Weighted clusters for the spin-1/2 XXZ model on the line graph of the ruby lattice, J = (−1, −1, −1, −1), Δ = −2

Spins 1/2 sit on the infinite line graph of the ruby lattice (a site on each of its bonds, with two sites joined if those bonds meet). Its 2D cell has twelve sites (A1 to A6, B1 to B6), and B5(−1,0) is B5 shifted by (−1,0) cells. Each cell's 36 bonds form four symmetry classes:
class 1, J₁ = −1: A1–B1, A1–B2, A2–B5(−1,0), A2–B6, A3–B1, A3–B2, A4–B3, A4–B4(0,1), A5–B3(0,−1), A5–B4, A6–B5, A6–B6(1,0) (making squares)
class 2, J₂ = −1: A1–B3, A1–B6, A2–B1, A2–B3(−1,0), A3–B4, A3–B5, A4–B2, A4–B6(0,1), A5–B1, A5–B5(0,−1), A6–B2, A6–B4(1,0) (making dodecagons)
class 3, J₃ = −1: A1–A2, A1–A4, A2–A5(−1,1), A3–A5, A3–A6, A4–A6(−1,1) (making hexagons)
class 4, J₄ = −1: B1–B4, B1–B6, B2–B3, B2–B5, B3–B5, B4–B6 (making triangles)
H = Σ J (SˣᵢSˣⱼ + SʸᵢSʸⱼ + Δ SᶻᵢSᶻⱼ) counts each bond once, with Δ = −2 and ħ = 1. Bound the ground-state energy per site, e.

Bounds are rounded outwards (lower ones down, upper ones up). Gaps and percentages come from the printed numbers.

Let t₁, t₂, t₃, t₄ be the means of ⟨SˣSˣ + SʸSʸ⟩ over each class and z₁, z₂, z₃, z₄ those of ⟨SᶻSᶻ⟩ over each class. Then e = −t₁ − t₂ − 0.5 t₃ − 0.5 t₄ + 2z₁ + 2z₂ + z₃ + z₄. One bond splits by its total Sᶻ, with levels −1, 0, 0.5. Term by term, e ≥ −3 × 1 = −3.0000.

Any state bounds e from above. These repeat a unit along the given cell vectors, perhaps with commuting or disjoint gates on top, so that interval arithmetic can evaluate them on the infinite lattice.
optimized unit | repeated by | e ≤
twelve unentangled spins | (1,0) (0,1) | −0.75 + 10⁻⁶
twelve spins with 36 commuting gates exp(−iθSᶻSᶻ), one a bond, in local axes | (1,0) (0,1) | −1.0031
one 12-site cluster | (1,0) (0,1) | −0.9540
one 12-site cluster joined by two 4-site gates | (1,0) (0,1) | −1.0255

For Anderson's cluster bound, spread one cell's total couplings, −12 for t₁, −12 for t₂, −6 for t₃, −6 for t₄, 24 for z₁, 24 for z₂, 12 for z₃ and 12 for z₄, over the matching terms in a cluster, to make an operator W. Averaged over its symmetry copies, ⟨W⟩ = 12e in the ground state, so e ≥ λ/12 for its lowest eigenvalue λ. The weights can be tuned, and other terms added with weights that cancel over equivalent places, since neither changes that average. These are six of 50 clusters tried with tuned weights, each the best trade-off of bound and simplicity in its size range, except V, picked as a weaker contrast:
I, a class-4 triangle with three of its six neighbours: B1, B4, B6, A3, A5, A6(−1,0)
II, a triangle with five of its ten neighbours: A1, A2, B6, B1, B4, A6(−1,0), A4(0,−1), A5(−1,1)
III, a triangle with seven of its ten neighbours: A1, A2, B6, B1, B4, A6(−1,0), A4(0,−1), B5(−1,0), B3(−1,0), A5(−1,1)
IV, a class-1 square with its eight neighbours: A1, B1, A3, B2, B3, B4, B5, B6, A2, A4, A5, A6
V, a class-4 triangle with its six neighbours and three further sites: B1, B4, B6, A1, A2, A3, A5, A4(0,−1), A6(−1,0), B2, B3(0,−1), B5(−1,0)
VI, B1 with its six neighbours and seven further sites: B1, A1, A3, B2, B4, B6, A2, A5, A4(0,−1), A6(−1,0), B3, B5, A4, A6

The table has certified lower bounds on e, with the number of free weights in brackets. The gap is from a row's best bound to the best trial state's energy, relative to that energy's magnitude, 1.0255.
cluster | sites | bonds by class | equal weights | tuned weights | added pair terms | added four-site terms | gap | seconds
I | 6 | 3+3+1+3 | −1.4310 | −1.2785 (12) | −1.2771 (16) | −1.2743 (60) | 24% | 0.2
II | 8 | 4+4+3+3 | −1.2915 | −1.1535 (20) | −1.1507 (30) | not run | 12% | 0.4
III | 10 | 7+6+3+4 | −1.2250 | −1.0970 (32) | −1.0897 (56) | not run | 6.3% | 3
IV | 12 | 8+8+4+6 | −1.1831 | −1.0879 (6) | −1.0877 (8) | not run | 6.1% | 1
V | 12 | 12+6+3+3 | −1.2169 | −1.1485 (2) | none free | not run | 12% | 0.6
VI | 14 | 10+10+5+6 | −1.1519 | −1.0764 (26) | −1.0705 (54) | not run | 4.4% | 22
On VI, tuned weights close 60% of the gap from −1.1519 and added pair terms 4.7%. The 10 sites of III beat the 12 of V by 0.0588.

Number the sites of IV from 1 to 12. Each row's terms share its weight evenly.
for | terms | equal weight | mean in a ground state of that W | tuned weight
t₁ | 1–2, 1–4, 2–3, 3–4 | −6 | 0.242 | −16.8
t₁ | 5–10, 6–11, 7–12, 8–9 | −6 | 0.359 | 4.8
t₂ | 1–5, 1–8, 3–6, 3–7 | −6 | 0.252 | −7
t₂ | 2–9, 2–11, 4–10, 4–12 | −6 | 0.278 | −5
t₃ | 1–9, 1–10, 3–11, 3–12 | −6 | 0.254 | −6
t₄ | 2–6, 2–8, 4–5, 4–7 | −4 | 0.233 | −3.4
t₄ | 5–7, 6–8 | −2 | 0.233 | −2.6
z₁ | 1–2, 1–4, 2–3, 3–4 | 12 | −0.059 | 13.4
z₁ | 5–10, 6–11, 7–12, 8–9 | 12 | −0.124 | 10.6
z₂ | 1–5, 1–8, 3–6, 3–7 | 12 | −0.051 | 12.7
z₂ | 2–9, 2–11, 4–10, 4–12 | 12 | −0.069 | 11.3
z₃ | 1–9, 1–10, 3–11, 3–12 | 12 | −0.037 | 12
z₄ | 2–6, 2–8, 4–5, 4–7 | 8 | −0.014 | 13.7
z₄ | 5–7, 6–8 | 4 | −0.076 | −1.7
Equal weights let z₁ be −0.124 on 5–10 but −0.059 on the equivalent 1–2. Tuning gives these two terms the weights 2.7 and 3.4, and both means become −0.057 in a mixture of the tuned W's lowest states. For total Sᶻ = 0, 1, 2, 3, 4, W's lowest levels are −13.0541, −12.8636, −12.2303, −10.5102, −6.4310, and no other sector goes below the least of them. With these rounded weights, interval Cholesky factorization proves W ≥ −13.0542, so e ≥ −1.0879.

The best lower bound is the table's entry for VI with added pair terms, whose certificate isn't printed. So −1.0705 ≤ e ≤ −1.0255, which is 0.2755 to 0.3205 below the unentangled state's −0.75. Diagonalizing 12 sites with periods (1,0) (0,1) gives an uncertified −1.0859, which the lower bound rules out for the infinite lattice.
uncertified mean | optimum of cluster VI | best trial state | difference × coefficient in e
t₁ | 0.2612 | 0.2531 | 0.0081
t₂ | 0.2621 | 0.2491 | 0.0130
t₃ | 0.2622 | 0.2462 | 0.0080
t₄ | 0.2601 | 0.2608 | −0.0004
z₁ | −0.0503 | −0.0480 | 0.0046
z₂ | −0.0518 | −0.0453 | 0.0130
z₃ | −0.0427 | −0.0432 | −0.0005
z₄ | −0.0392 | −0.0399 | −0.0007
The last column adds up to 0.0451, which differs from cluster VI's gap of 0.0450 owing to rounding.

Retuning cluster IV, without added terms, at other values of Δ gives these bounds, beside some of its uncertified means:
Δ | e ≥ | z₁ | z₂ | z₃ | z₄
−3.5 | −1.3263 | −0.07 | −0.05 | −0.05 | −0.05
−3 | −1.2427 | −0.07 | −0.05 | −0.05 | −0.05
−2.5 | −1.1632 | −0.06 | −0.05 | −0.05 | −0.04
−1.5 | −1.0171 | −0.05 | −0.04 | −0.04 | −0.04
−1 | −0.9513 | −0.05 | −0.04 | −0.04 | −0.04
0 | −0.8364 | −0.03 | −0.03 | −0.03 | −0.03
Used as a trial state at another Δ, the original ground state has energy e + (−z₁ − z₂ − 0.5 z₃ − 0.5 z₄)(Δ + 2), which can't be below that row's bound. Since e ≤ −1.0255, Δ = 0 gives z₁ + z₂ + 0.5 z₃ + 0.5 z₄ ≤ (−0.8364 + 1.0255)/(−2) ≤ −0.094 and Δ = −3.5 gives z₁ + z₂ + 0.5 z₃ + 0.5 z₄ ≥ (−1.3263 + 1.0255)/1.5 ≥ −0.201.